How strongly can an electron–hole liquid bind?

Electrons of charge −1 and principal masses 1, 1 and 2 neutralize holes of charge 1 and mass 1, in three dimensions, with Coulomb forces, in Hartree units. Both are fermions, whose numbers of flavours (spins and valleys, electrons first) are (1, 8), (4, 1), (8, 1), (8, 2) or (8, 8). We bound e, the least energy per hole over all numbers of particles.

The ratios of lower to upper bounds come from the printed numbers, and are rounded up.

Freeze one species, and let the other, with ν flavours and density ρ, move among them. By the Lieb–Thirring inequality its kinetic energy is at least K∫ρ^(5/3), with K = 0.3(6π²/(1.456ν))^(2/3)/m, where the geometric mean mass m is 1.26 for electrons and 1 for holes. Each step is rounded to the safe side.

Baxter's inequality bounds the whole Coulomb energy by −pΣ1/Dᵢ, Dᵢ being a moving particle's distance to the nearest frozen one, and p = 3. Add and subtract μ for each moving particle. Minimizing over ρ, the well (p/r − μ)₊ around each frozen particle costs at most w/√μ, with w = (π²/2)(0.6/K)^(3/2)p³. So e ≥ −μ − w/√μ.

Flavours | (1, 8) | (4, 1) | (8, 1) | (8, 2) | (8, 8)
electrons move: K | 2.815 | 1.117 | 0.7039 | 0.7039 | 0.7039
w | 13.12 | 52.46 | 104.9 | 104.9 | 104.9
best μ | 3.50 | 8.83 | 14.0 | 14.0 | 14.0
e ≥ | −10.6 | −26.5 | −42.1 | −42.1 | −42.1
holes move: K | 0.8869 | 3.547 | 3.547 | 2.235 | 0.8869
w | 74.14 | 9.270 | 9.270 | 18.54 | 74.14
best μ | 11.1 | 2.78 | 2.78 | 4.41 | 11.1
e ≥ | −33.4 | −8.34 | −8.34 | −13.3 | −33.4

Thomas–Fermi theory keeps the screening. By Teller's theorem its molecules lie above their separate atoms. For an atom of charge z, any screened potential zχ(br)/r with χ(0) = 1 gives E ≥ −1.6π(0.6/K)^(3/2)z^(5/2)I/√b − z²bJ/2, with I = ∫χ^(5/2)dy/√y and J = ∫χ′²dy. The best b turns that into −cz^(7/3)/K.

χ(y) | I, a Beta function | J | c ≤
(1 − y)⁶, cut at 1 | B(1/2, 16) = 0.4466 | 36/11 | 2.291
(1 − y)⁷, cut at 1 | B(1/2, 37/2) = 0.4149 | 49/13 | 2.287
(1 + y)^(−2) | B(1/2, 9/2) = 0.8590 | 4/5 | 2.216
(1 + y)^(−6) | B(1/2, 29/2) = 0.4695 | 36/13 | 2.241

By the Lieb–Oxford inequality, exchange and correlation gain at most 1.64∫ρ^(4/3). A share x of the kinetic energy caps that at 1.64²/(4xK) for each moving particle. So e ≥ −a/(1 − x) − s/x, which at best is −(√a + √s)², with the atoms' a = 2.216/K and s = 0.6724/K. Finally, split H = (T₁ + θV) + (T₂ + (1 − θ)V) to use both kinetic energies. Bounds −A and −B go with the coupling's square, so e ≥ −θ²A − (1 − θ)²B, or −AB/(A + B) at best.

Flavours | (1, 8) | (4, 1) | (8, 1) | (8, 2) | (8, 8)
electrons move: a | 0.7873 | 1.984 | 3.149 | 3.149 | 3.149
s | 0.2389 | 0.6020 | 0.9553 | 0.9553 | 0.9553
e ≥ | −1.90 | −4.78 | −7.58 | −7.58 | −7.58
holes move: a | 2.499 | 0.6248 | 0.6248 | 0.9915 | 2.499
s | 0.7582 | 0.1896 | 0.1896 | 0.3009 | 0.7582
e ≥ | −6.02 | −1.51 | −1.51 | −2.39 | −6.02
electrons' θ, by Teller | 0.76 | 0.24 | 0.17 | 0.24 | 0.44
e ≥, both, by Baxter | −8.05 | −6.35 | −6.97 | −10.2 | −18.7
e ≥, both, by Teller | −1.45 | −1.15 | −1.26 | −1.82 | −3.36

From above, distant excitons with a spherical 1s orbital and the direction-averaged reduced mass 6/11 give e ≤ −0.2727. Fermi seas at hole density n give tn^(2/3) − un^(1/3), or −u²/(4t) at best.

Flavours | (1, 8) | (4, 1) | (8, 1) | (8, 2) | (8, 8)
t, kinetic | 4.757 | 5.994 | 5.463 | 3.776 | 2.044
u, exchange | 1.386 | 1.510 | 1.390 | 1.198 | 0.9256
e ≤, seas | −0.100 | −0.0950 | −0.0884 | −0.0950 | −0.104
best lower/best upper | 5.32 | 4.22 | 4.63 | 6.68 | 12.4

So the matter is stable, and its binding is known to within a factor that runs from 4.22 to 12.4.